Zero-point energy of PH₂⁻ with the exact kinetic energy

In PH₂⁻, let ρ₁ and ρ₂ be the vectors from the central P to the two H atoms, in units of 1.436 Å, and θ the angle between them. Put uᵢ = 1/|ρᵢ|, zᵢ = 1 − uᵢ and d = cos θ + 0.035. With the commonest isotopes and the centre of mass removed, in cm⁻¹,

H = −8.112(∇₁² + ∇₂²) − (0.5137∇₁ + 0.5137∇₂)² + V₁ + V₂ + 8.112(u₁² + u₂²)(1100d² + 200d³) + W,
Vᵢ = 149000zᵢ² − 62000zᵢ³ + 80000zᵢ⁶,
W = 1200z₁z₂ − 4900(z₁u₁d + z₂u₂d).

The potential was fitted to B3LYP/def2-TZVPPD gradients near equilibrium, except for the sixth powers, which were added to keep each Vᵢ above most of its quadratic term. The rounded numbers define H. Bound the lowest of its levels E₀ ≤ E₁ ≤ … with zero angular momentum and no exchange symmetry imposed. All claims are about this model, not about experiment.

Bounds, including any figure marked "at least", are rounded outwards (lower ones down, upper ones up), and the coefficients of inequalities in the safe direction. Gaps and percentages come from the printed bounds.

Three steps lead to a solvable operator below H. The term with the sum of gradients is the central P atom's kinetic energy, which is nonnegative and is dropped. By Sturm's theorem Vᵢ ≥ 122000zᵢ². And completing squares, 1200z₁z₂ ≥ −600(z₁² + z₂²) and −4900zᵢuᵢd ≥ −4630zᵢ² − 160·8.112uᵢ²d².

At zero angular momentum ψ depends only on the lengths ρᵢ and on c = cos θ, and on ρ₁ρ₂ψ each −∇ᵢ² acts as −∂²/∂ρᵢ² + uᵢ²L², with L² = −∂_c(1 − c²)∂_c. What is left therefore separates, since both bonds see the same angular operator L² + 940d² + 200d³. Its lowest levels λ are at least 29.85, 89.9 and 148.7, as found in Legendre polynomials with the potential among high degrees replaced by its minimum.

Each bond is then a Kratzer problem k(−∂²/∂ρ² + λu²) + Dz², with levels D(1 − g/n²) for g = D/k and n = v + ½ + √(g + λ + ¼), v = 0, 1, …. For P–H, k = 8.112 and D = 122000 − 600 − 4630 = 116770, so g ≈ 14394.7 and the lowest has n − √g ≈ 0.625374 and an energy of at least 1207.85. Adding the two bonds' energies at the same λ, for quanta (v₁, v₂, angular), gives E₀ ≥ 2415.7 from (0, 0, 0), E₁ ≥ 3369.9 from (0, 0, 1), E₂ ≥ 4296.64 from (0, 0, 2) and E₃ ≥ 4308.52 from (0, 1, 0) (100 ms).

That bound on E₀ is 328 under the best upper bound below, or 12% of E₀. In the best trial state below (uncertified), the central atom's kinetic energy accounts for 42 of it, the lowered stretching curves for 196 and the cross terms for 77; the other 13 is gained by relaxing the state.

Now take ρ₁^133.6 exp(−133ρ₁) ρ₂^133.6 exp(−133ρ₂) (1 − cos θ)^17(1 + cos θ)^16 times a polynomial in ρ₁, ρ₂ and cos θ. All integrals are rational multiples of its norm (4.0 s). The Ritz energy ε is an upper bound, and with E₁ ≥ 3369.9 and the variance σ², Temple's lower bound is ε − σ²/(3369.9 − ε), provided that the denominator is positive.

degree | functions | ε | σ² | Temple's bound | gap/E₀
0 | 1 | 2748 | 11990 | 2728 | 0.73%
2 | 10 | 2744.3 | 3849 | 2738.1 | 0.23%
4 | 35 | 2743.55 | 138.1 | 2743.32 | 0.0084%
6 | 84 | 2743.521 | 19.06 | 2743.490 | 0.0011%
8 | 165 | 2743.5186 | 2.988 | 2743.5138 | 0.00017%
10 | 286 | 2743.51829 | 0.5803 | 2743.51736 | 3.4×10⁻⁵%

So 2743.51736 ≤ E₀ ≤ 2743.51829 for PH₂⁻. The harmonic frequencies of this H are 2236.4, 2231.0 and 1091.0, and half their sum, 2779.2, is too high by at least 35. The best state has ⟨zᵢ⟩ = 0.0115 and ⟨d⟩ = −0.0019, uncertified.

Gaps and ratios use the printed bounds unless stated. Intermediate decimals and uncertified values are each rounded from full precision, but the half sum and the gain from relaxing use the printed ones. The final lower bound is the row of degree 10.